Order of two Bloch levels at Γ in a base-centred orthorhombic lattice with space group Ccce

A particle in the infinite continuum has H = −∇² + V, with

V = 1.5 C₁ + 2 C₂
C₁ = sin x cos y sin 2z
C₂ = sin 2x sin 2y cos z

The coordinates are the phases bᵢ·r of the conventional cell's reciprocal basis, so ∇² = ∂x² + 0.75∂y² + 1.25∂z², with energies in units of ħ²b₁²/2m. Reciprocal vectors G = (h, j, l) have integer entries with h + j even, and |G|² = h² + 0.75j² + 1.25l².

At Bloch vector k = (0, 0, 0), sector A is odd under (x, y, z) → (−x + π, y, z + π), (x, −y, z + π) and (−x, y, −z + π). Sector B is odd under (−x + π, y, z + π), (x, −y, z + π) and (x + π, y, −z). Bound their lowest levels, E_A and E_B, and Δ = E_B − E_A.

Bounds are rounded outwards (lower ones down, upper ones up). Percentages and bounds on Δ come from the printed numbers.

Term by term V ≥ −(1.5×1 + 2×1) = −3.5, and subdividing the cell proves V ≥ v = −2.45.

Sector A has symmetrized waves of kinetic energy 1.25, 3, 4.25, …, of which twelve are needed.

function | kinetic energy t | mean square
f₁ = cos z | 1.25 | 1/2
f₂ = sin x cos y sin z | 3 | 1/8
f₃ = cos x sin y sin 2z | 6.75 | 1/8
f₄ = sin 2x sin 2y | 7 | 1/4
f₅ = sin 2x sin 2y cos 2z | 12 | 1/8
f₆ = cos x sin 3y sin 2z | 12.75 | 1/8
f₇ = sin x cos y sin 3z | 13 | 1/8
f₈ = cos 4y cos z | 13.25 | 1/4
f₉ = cos 3x sin y sin 2z | 14.75 | 1/8
f₁₀ = cos 4x cos z | 17.25 | 1/4
f₁₁ = cos 3x sin 3y sin 2z | 20.75 | 1/8
f₁₂ = cos 4x cos 4y cos z | 29.25 | 1/8

C₁f₁ = (1/2) f₂ + (1/2) f₇
C₂f₁ = (1/2) f₄ + (1/2) f₅
Vf₁ = 0.75 f₂ + f₄ + f₅ + 0.75 f₇
C₁f₄ = (1/4) f₃ + (1/4) f₆ − (1/4) f₉ − (1/4) f₁₁
C₂f₄ = (1/4) f₁ − (1/4) f₈ − (1/4) f₁₀ + (1/4) f₁₂
Vf₄ = 0.5 f₁ + 0.375 f₃ + 0.375 f₆ − 0.5 f₈ − 0.375 f₉ − 0.5 f₁₀ − 0.375 f₁₁ + 0.5 f₁₂

So f₁ has energy θ = 1.25, and squared couplings (after normalization) w₂ = 0.75²/4 = 0.140625, w₄ = 1²/2 = 0.5, w₅ = 1²/4 = 0.25 and w₇ = 0.75²/4 = 0.140625. Orthogonal to f₁ and f₄, H ≥ t + v ≥ 3 − 2.45 = 0.55. So E = 0.366 is a lower bound if the Schur complement of H − E on f₁ and f₄ is nonnegative. Each other function lowers that by at most the product of its couplings over t + v − E, which leaves 1/2 × [[a, b], [b, c]], with
a = 0.884 − 0.140625/0.184 − 0.25/9.184 − 0.140625/10.184 ≥ 0.0787
c = 3.317 − (9/256)/3.934 − (9/256)/9.934 − 0.125/10.434 − (9/256)/11.934 − 0.125/14.434 − (9/256)/17.934 − 0.0625/26.434 ≥ 3.2766
b = 0.5
As a > 0 and ac ≥ b², E_A ≥ 0.366. From above, f₁ + u f₄ has energy (1.25 + u + 3.5 u²)/(1 + 0.5 u²), and u = −0.17 gives E_A ≤ 1.165.

Sector B starts at t = 1.25, 1.75, 3, …, of which 19 are needed.

function | t | mean square
g₁ = sin z | 1.25 | 1/2
g₂ = cos x sin y | 1.75 | 1/4
g₃ = sin x cos y cos z | 3 | 1/8
g₄ = cos 2y sin z | 4.25 | 1/4
g₅ = cos 2x sin z | 5.25 | 1/4
g₆ = cos x sin y cos 2z | 6.75 | 1/8
g₇ = cos x sin 3y | 7.75 | 1/4
g₈ = cos 2x cos 2y sin z | 8.25 | 1/8
g₉ = cos 3x sin y | 9.75 | 1/4
g₁₀ = sin 3z | 11.25 | 1/2
g₁₁ = sin 2x sin 2y sin 2z | 12 | 1/8
g₁₂ = cos x sin 3y cos 2z | 12.75 | 1/8
g₁₃ = sin x cos y cos 3z | 13 | 1/8
g₁₄ = cos 2y sin 3z | 14.25 | 1/4
g₁₅ = cos 3x sin y cos 2z | 14.75 | 1/8
g₁₆ = cos 2x sin 3z | 15.25 | 1/4
g₁₇ = cos 3x sin 3y | 15.75 | 1/4
g₁₈ = cos 2x cos 2y sin 3z | 18.25 | 1/8
g₁₉ = cos 3x sin 3y cos 2z | 20.75 | 1/8

C₁g₁ = (1/2) g₃ − (1/2) g₁₃
C₂g₁ = (1/2) g₁₁
Vg₁ = 0.75 g₃ + g₁₁ − 0.75 g₁₃
C₁g₃ = (1/8) g₁ + (1/8) g₄ − (1/8) g₅ − (1/8) g₈ + (1/8) g₁₀ + (1/8) g₁₄ − (1/8) g₁₆ − (1/8) g₁₈
C₂g₃ = (1/8) g₂ + (1/8) g₆ + (1/8) g₇ − (1/8) g₉ + (1/8) g₁₂ − (1/8) g₁₅ − (1/8) g₁₇ − (1/8) g₁₉
Vg₃ = 0.1875 g₁ + 0.25 g₂ + 0.1875 g₄ − 0.1875 g₅ + 0.25 g₆ + 0.25 g₇ − 0.1875 g₈ − 0.25 g₉ + 0.1875 g₁₀ + 0.25 g₁₂ + 0.1875 g₁₄ − 0.25 g₁₅ − 0.1875 g₁₆ − 0.25 g₁₇ − 0.1875 g₁₈ − 0.25 g₁₉

Here θ = 1.25, and w₃ = 0.75²/4 = 0.140625, w₁₁ = 1²/4 = 0.25 and w₁₃ = 0.75²/4 = 0.140625. Keeping g₁ and g₃, with E = −0.74 below 1.75 − 2.45:
a = 1.99 − 0.25/10.29 − 0.140625/11.29 ≥ 1.953
c = 0.935 − 0.03125/0.04 − (9/512)/2.54 − (9/512)/3.54 − 0.015625/5.04 − 0.03125/6.04 − (9/1024)/6.54 − 0.03125/8.04 − (9/256)/9.54 − 0.015625/11.04 − (9/512)/12.54 − 0.015625/13.04 − (9/512)/13.54 − 0.03125/14.04 − (9/1024)/16.54 − 0.015625/19.04 ≥ 0.115
b = 0.1875
As a > 0 and ac ≥ b², E_B ≥ −0.74. From above, g₁ + u g₃ has energy (1.25 + 0.375 u + 0.75 u²)/(1 + 0.25 u²), and u = −0.41 gives E_B ≤ 1.18.

So far −1.905 ≤ Δ ≤ 0.814, which leaves the order open. Now let P project on a sector's n functions of least kinetic energy, listed above or not. Ritz's upper bound ignores the rest. Schur's lower bound keeps the couplings to them, but lowers V to −2.45 among them. Aronszajn's lowers W = V + 2.45 ≥ 0 to WP(PWP)⁻¹PW, and also bounds the second level, which Temple's inequality needs.

sector | n | Ritz (upper) | Schur | Aronszajn | Temple | (upper − best lower)/splitting | time
A | 1 | 1.25 | 0.35 | 0.42 | −331.77 | 1264% | 5 ms
A | 3 | 1.18 | 0.99 | 1.00 | 0.56 | 274% | 4 ms
A | 7 | 1.089 | 1.042 | 1.043 | 0.858 | 70% | 4 ms
A | 16 | 1.0532 | 1.0517 | 1.0517 | 1.0410 | 2.3% | 5 ms
A | 36 | 1.05210 | 1.05193 | 1.05193 | 1.04972 | 0.26% | 11 ms
A | 80 | 1.05194382 | 1.05194362 | 1.05194362 | 1.05193886 | 0.00030% | 19 ms
B | 1 | 1.25 | −0.71 | −0.71 | no bound | 2985% | 5 ms
B | 3 | 1.164 | 1.100 | 1.103 | 0.111 | 93% | 5 ms
B | 7 | 1.160 | 1.106 | 1.108 | 0.160 | 79% | 5 ms
B | 16 | 1.1197 | 1.1172 | 1.1172 | 1.0586 | 3.8% | 5 ms
B | 36 | 1.117687 | 1.117602 | 1.117604 | 1.113275 | 0.13% | 8 ms
B | 80 | 1.11760975 | 1.11760930 | 1.11760930 | 1.11757297 | 0.00069% | 17 ms

Hence 0.06566548 ≤ Δ ≤ 0.06566613, and A is lower. Among all the levels at this k (uncertified), E_A is band 2 and E_B is band 3.

First-order perturbation theory gives Δ = 0, missing the splitting. Second order gives 1.25 − 0.140625/1.75 − 0.5/5.75 − 0.25/10.75 − 0.140625/11.75 ≈ 1.0475 for A, which is provably too low, by about 6.8% of |Δ|. For B it gives 1.25 − 0.140625/1.75 − 0.25/10.75 − 0.140625/11.75 ≈ 1.1344, which is provably too high, by about 26% of |Δ|.

Against E_A ≈ 1.05194, at n = 7 the Ritz value, 1.08890, is 0.03696 too high and the Schur bound, 1.04240, is 0.00954 too low. The omitted part of the state has mean kinetic energy 13 and mean potential −0.2 (uncertified), where the bound assumes −2.45. Giving every omitted function the least of their kinetic energies, 9, makes the Schur bound 1.01279, which multiplies its error by 4.1. Using the floor −3.5 instead makes the Schur bound 1.03624, which multiplies its error by 1.6.